Two unequal rooms joined by one door

The hard box 0 < x < 13, 0 < y < 12 has a thin hard wall at x = 7, open for 2 < y < 5. Bound the lowest levels of the continuum −∇².

Bounds, including those on the lowest level's shift, are rounded outwards (lower ones down, upper ones up). Gaps, percentages and the shift come from the printed numbers.

Without the wall, the first levels are 313π²/24336 = 0.1269 and 745π²/24336 = 0.3021. With the door shut, the first is 193π²/7056 = 0.269959. At energy E, the mode sin qy with q = mπ/12 has κ = √(q² − E), and with unit value at the wall and zero at both ends, its slope drops there by D = κ(coth 7κ + coth 6κ).

Weinstein's method lowers the levels by relaxing ψ = 0 on the wall to the single condition ∫gψ dy = 0. Take g = 1 on (0, 1.75), 7 on (1.75, 2), 12 on (5, 5.25) and 1 on (5.25, 12), so that G = ∫g sin qy dy = [1 + 6 cos(7q/4) − 7 cos(2q) + 12 cos(5q) − 11 cos(21q/4) − cos(12q)]/q. At E = 0.24:

m | κ | D | G | G²/D ≤
1 | 0.41408i | −2.207 | 8.705 | −34.33
2 | 0.1848 | 0.4448 | −0.147 | 0.05
3 | 0.6139 | 1.229 | 1.014 | 0.84
4 | 0.9255 | 1.851 | 0.161 | 0.02
5 | 1.214 | 2.428 | 5.005 | 10.32
6 | 1.4924 | 2.985 | 3.607 | 4.36
7 | 1.766 | 3.532 | 0.694 | 0.14
8 | 2.0363 | 4.073 | −3.675 | 3.32
9 | 2.3047 | 4.609 | −1.543 | 0.52
10 | 2.5717 | 5.143 | 0.726 | 0.11

The later terms add at most 13.97, for a total of at most −0.68. A negative total means that the constraint removes the one level below E, so λ₁ ≥ 0.24. From above, let ψ solve −∇²ψ = Eψ in each room. Across the door it is piecewise linear, with 0 at the ends and 4 at 2.5, 6 at 3.5 and 5 at 4.5. Its transform is F = [−8 sin(2q) + 6 sin(5q/2) + 3 sin(7q/2) + 9 sin(9q/2) − 10 sin(5q)]/q². At E = 0.256:

m | κ | D | F | F²D ≤
1 | 0.432968i | −4.607 | 10.0423 | −464.6
2 | 0.13474 | 0.3844 | 11.414 | 50.1
3 | 0.6007 | 1.203 | 3.758 | 17.0
4 | 0.9169 | 1.834 | −5.260 | 50.8
5 | 1.20726 | 2.4145 | −8.0479 | 156.4
6 | 1.487 | 2.974 | −4.053 | 48.9
7 | 1.7614 | 3.523 | 1.242 | 5.5
8 | 2.0324 | 4.065 | 2.961 | 35.7
9 | 2.301 | 4.602 | 1.303 | 7.9
10 | 2.5686 | 5.137 | −0.307 | 0.5

The later terms add at most 80.9, for a total of at most −10.9. This has the sign of ∫|∇ψ|² − Eψ², so λ₁ ≤ 0.256. With several functions of each kind the sums become matrices, whose negative eigenvalues count the levels. The first row below starts afresh, with a constant g on each piece of wall and a single hat function in each door, and later rows subdivide these, most finely near the wall's tips.

functions g, ψ | λ₁ | λ₂ | λ₃ | λ₄ | λ₁'s gap/shift | time
2, 1 | 0.224 to 0.260 | 0.309 to 0.330 | 0.424 to 0.462 | 0.513 to 0.532 | 226% | 0.1 s
8, 5 | 0.2524 to 0.2549 | 0.3233 to 0.3252 | 0.4499 to 0.4569 | 0.5242 to 0.5278 | 16% | 0.2 s
15, 11 | 0.25367 to 0.25421 | 0.3242 to 0.3247 | 0.4553 to 0.4562 | 0.5267 to 0.5273 | 3.4% | 0.3 s
30, 23 | 0.253940 to 0.253990 | 0.3244 to 0.3245 | 0.4558 to 0.4560 | 0.5270 to 0.5272 | 0.31% | 0.4 s

The shift of λ₁ from the shut room is 0.01596 to 0.01602, and the table divides by the first. That is 11% of what removing the wall would give, with 25% of it open.